Bounds from closed walks for the Falicov–Kimball model on a chain with 8-rings and six sites per cell at n = 1

Spin-½ electrons move on an infinite one-dimensional lattice with sites A, B, C, D, E and F in each cell. Each cell's bonds, with the far end's cell offset in brackets, are of four types:
  α: A–D, with t↑ = 1
  β: A–E, D–F, with t↑ = 1
  γ: E–F(1), F–E(1), with t↑ = 1
  δ: B–E, C–F, with t↑ = 2
Coordination numbers are 2 for A and D, 1 for B and C, and 4 for E and F.

  H = −Σ_bonds t↑ T↑_ij + Σ_sites U d_i,

with T↑_ij = c†_i↑ c_j↑ + h.c., n_i = n_i↑ + n_i↓ and d_i = n_i↑ n_i↓. Here U = 6. There is n = 1 electron per site, with any magnetization, and e is the ground-state energy per site. What do closed walks prove about e and ⟨d⟩?

Bounds are rounded outwards (lower ones down, upper ones up).

The Langer–Mattis bound. The lattice is bipartite, with A, B and F on one side and C, D and E on the other, so averaging over particle–hole conjugation makes every ⟨n_iσ⟩ = ½. Then b_iσ = (2n_i,−σ − 1)c_iσ has {b, b†} = 1 and ⟨{c, b†}⟩ = 0, so c and b obey Pauli's principle as two orbitals would. Since d = (c†b + b†c)/4 + n_σ/2, H is quadratic in them apart from U/4 per site, and a level ε of the spin-up hopping matrix gives the block [[ε, 1.5], [1.5, 0]] for spin up, which takes all of U. Filling the negative levels gives
  e ≥ 1.5 − avg √(0.25ε² + 2.25),
where avg is the mean over that matrix's spectrum. Freezing the down spins on either sublattice, with equal probability, puts the up spins in a staggered potential ±3, so
  e ≤ 1.5 − avg √(0.25ε² + 2.25). The two expressions agree, so this is the exact energy.

At wave number k the levels solve ε⁶ − (13 + 2 cos 2k)ε⁴ + (35 − 4 cos k + 2 cos 2k)ε² − 16 = 0. Let w count the walks of j steps to each site, weighted by the product of their t. Then Σw², averaged over the start, is M_2j = avg ε^2j.
  From A (and likewise D), by j:
    1: 1 on D, E. Σw² = 2.
    2: 2 on A, B; 1 on F(−1), F, F(1). Σw² = 11.
    3: 8 on E; 3 on D; 2 on C(−1), C, C(1); 1 on E(−2), D(−1), E(−1), D(1), E(1), E(2). Σw² = 91.
    4: 16 on B; 14 on F(−1), F(1); 11 on A; 9 on F; 2 on B(−2), A(−1), B(−1), A(1), B(1), B(2); 1 on F(−3), A(−2), F(−2), A(2), F(2), F(3). Σw² = 880.
    5: 71 on E; 28 on C(−1), C(1); 20 on 3 sites; 18 on C; 16 on 4 sites; 2 on 6 sites; 1 on 6 sites. Σw² = 9187.
    6: 163 on F(−1), F(1); 142 on B; 91 on A; 88 on F; 40 on B(−2), B(2); 32 on 4 sites; 26 on F(−3), F(3); 23 on F(−2), F(2); 22 on A(−2), A(2); 2 on 6 sites; 1 on 6 sites. Σw² = 100031.
  From B (and likewise C), by j:
    1: 2 on E. Σw² = 4.
    2: 4 on B; 2 on F(−1), A, F(1). Σw² = 28.
    3: 14 on E; 4 on C(−1), C(1); 2 on E(−2), D(−1), D, D(1), E(2). Σw² = 248.
    4: 28 on B; 26 on F(−1), F(1); 16 on A; 4 on B(−2), B(2); 2 on F(−3), A(−2), A(−1), F, A(1), A(2), F(3). Σw² = 2452.
    5: 124 on E; 52 on C(−1), C(1); 38 on E(−2), E(2); 28 on D(−1), D(1); 18 on D; 4 on C(−3), E(−1), C, E(1), C(3); 2 on E(−4), D(−3), D(−2), D(2), D(3), E(4). Σw² = 25668.
  From E (and likewise F), by j:
    1: 2 on B; 1 on F(−1), A, F(1). Σw² = 7.
    2: 7 on E; 2 on C(−1), C(1); 1 on E(−2), D(−1), D, D(1), E(2). Σw² = 62.
    3: 14 on B; 13 on F(−1), F(1); 8 on A; 2 on B(−2), B(2); 1 on F(−3), A(−2), A(−1), F, A(1), A(2), F(3). Σw² = 613.
    4: 62 on E; 26 on C(−1), C(1); 19 on E(−2), E(2); 14 on D(−1), D(1); 9 on D; 2 on C(−3), E(−1), C, E(1), C(3); 1 on E(−4), D(−3), D(−2), D(2), D(3), E(4). Σw² = 6417.
    5: 147 on F(−1), F(1); 124 on B; 71 on A; 38 on B(−2), B(2); 25 on F(−3), F(3); 20 on A(−2), A(2); 17 on F; 16 on A(−1), A(1); 4 on B(−1), B(1); 3 on F(−2), F(2); 2 on B(−4), B(4); 1 on 6 sites. Σw² = 69438.
Carried on to j = 6, this gives M_2 = (2 × 2 + 2 × 4 + 2 × 7)/6 = 13/3, M_4 = (2 × 11 + 2 × 28 + 2 × 62)/6 = 101/3, M_6 = (2 × 91 + 2 × 248 + 2 × 613)/6 = 952/3, M_8 = (2 × 880 + 2 × 2452 + 2 × 6417)/6 = 9749/3, M_10 = 104293/3 and M_12 = 1145432/3.

In x = ε², the square root has negative even derivatives and positive odd ones. So Gauss's quadrature overestimates its mean, and Radau's, with an extra node at x = 0, underestimates it.
  One Gauss node, at M_2: e ≥ 1.5 − √(0.25 × 13/3 + 2.25) ≥ −0.3258.
  One Radau node, at M_4/M_2 = 101/13 with weight M_2²/M_4 = 169/303: 1.5 − (134/303) × 1.5 − (169/303)√(0.25 × 101/13 + 2.25) gives e ≤ −0.3053.
More nodes are zeros of the orthogonal polynomials P_(j+1) = εP_j − a_j P_(j−1), with a_j = 13/3, 134/39, 6525/1742, 49491/19430, ≈3.5048, ≈2.5340. Numbers marked ≈ are rounded from exact fractions, which the later steps use. An equation with ≈ has rounded coefficients, and the nodes solve the exact one. Each sum is of weight × square root, and its bound is certified from unrounded values.
  Gauss, to M_6: 134x² − 1543x + 2175 = 0 at 1.64443 and 9.87049; 0.67312 × 1.63129 + 0.32688 × 2.17201 ≈ 1.80804, so e ≥ −0.3081.
  Radau, to M_8: 145x² − 2039x + 5223 = 0 at 3.36842 and 10.69365; 0.24296 × 1.50000 + 0.51359 × 1.75844 + 0.24345 × 2.21888 ≈ 1.80774, so e ≤ −0.3077.
  Gauss, to M_10: 3807x³ − 66877x² + 290771x − 216570 = 0 at 0.93530, 5.42967 and 11.20188; 0.48587 × 1.57602 + 0.32575 × 1.89932 + 0.18838 × 2.24733 ≈ 1.80780, so e ≥ −0.3078.
  Radau, to M_12: x³ − 20.101x² + 112.01x − 148.16 ≈ 0 at 1.92270, 6.73298 and 11.44517; 0.14968 × 1.50000 + 0.44581 × 1.65248 + 0.24480 × 1.98324 + 0.15971 × 2.26082 ≈ 1.80778, so e ≤ −0.3077.
Walks of 16, 24 or 32 steps give −0.30779 ≤ e ≤ −0.30778, in <0.1 s.

Anderson's bound instead spreads one cell of H − μN over equivalent terms of an operator h on the sites E0 A1 C1 D1 F1 E2, numbered from 1, and takes its lowest level over all particle numbers. Sites are named by position, so B1 is site B of cell 1. The best weights, at μ = 3, round to
  h = −T↑_24 − 2 T↑_45 − 2(T↑_15 + T↑_56)/2 − 4 T↑_35 + 12 d_4 + 12 d_3 + 12 d_5 − 6 n_4 − 6 n_3 − 6 n_5.
With 0, 1, 2, … electrons the lowest levels are about 0.00, −10.58, −16.71, −19.72, −19.877, −19.877, −19.877, −19.877, −19.877, −19.72, −16.71, −10.58, 0.00. The proved minimum gives e ≥ [−19.87719 + 3 × 6]/6 ≥ −0.31287.
Below, U varies, and the best bounds' gap is relative to |upper bound|.
U | Langer–Mattis | cluster | upper bound | gap
1.5 | −0.64233 | −0.65744 | −0.64231 | last digit
3 | −0.48015 | −0.49180 | −0.48014 | last digit
6 | −0.30779 | −0.31287 | −0.30778 | last digit
12 | −0.17191 | −0.17306 | −0.17190 | last digit
24 | −0.08910 | −0.08928 | −0.08909 | last digit
The cluster is better in no row.

Thus, at U = 6, −0.30779 ≤ e ≤ −0.30778. The lower bound comes from walks of 32 steps, by a separate certificate that is not shown. Since e is concave in U with slope ⟨d⟩, the chord to U = 12 gives ⟨d⟩ ≥ (−0.17191 + 0.30778)/6 ≥ 0.022, and that to U = 3 gives ⟨d⟩ ≤ (−0.30778 + 0.48015)/3 ≤ 0.058. Uncertified, the exact formula's slope is 0.039, and a mean-field state with about the energy of the upper bound has 0.039.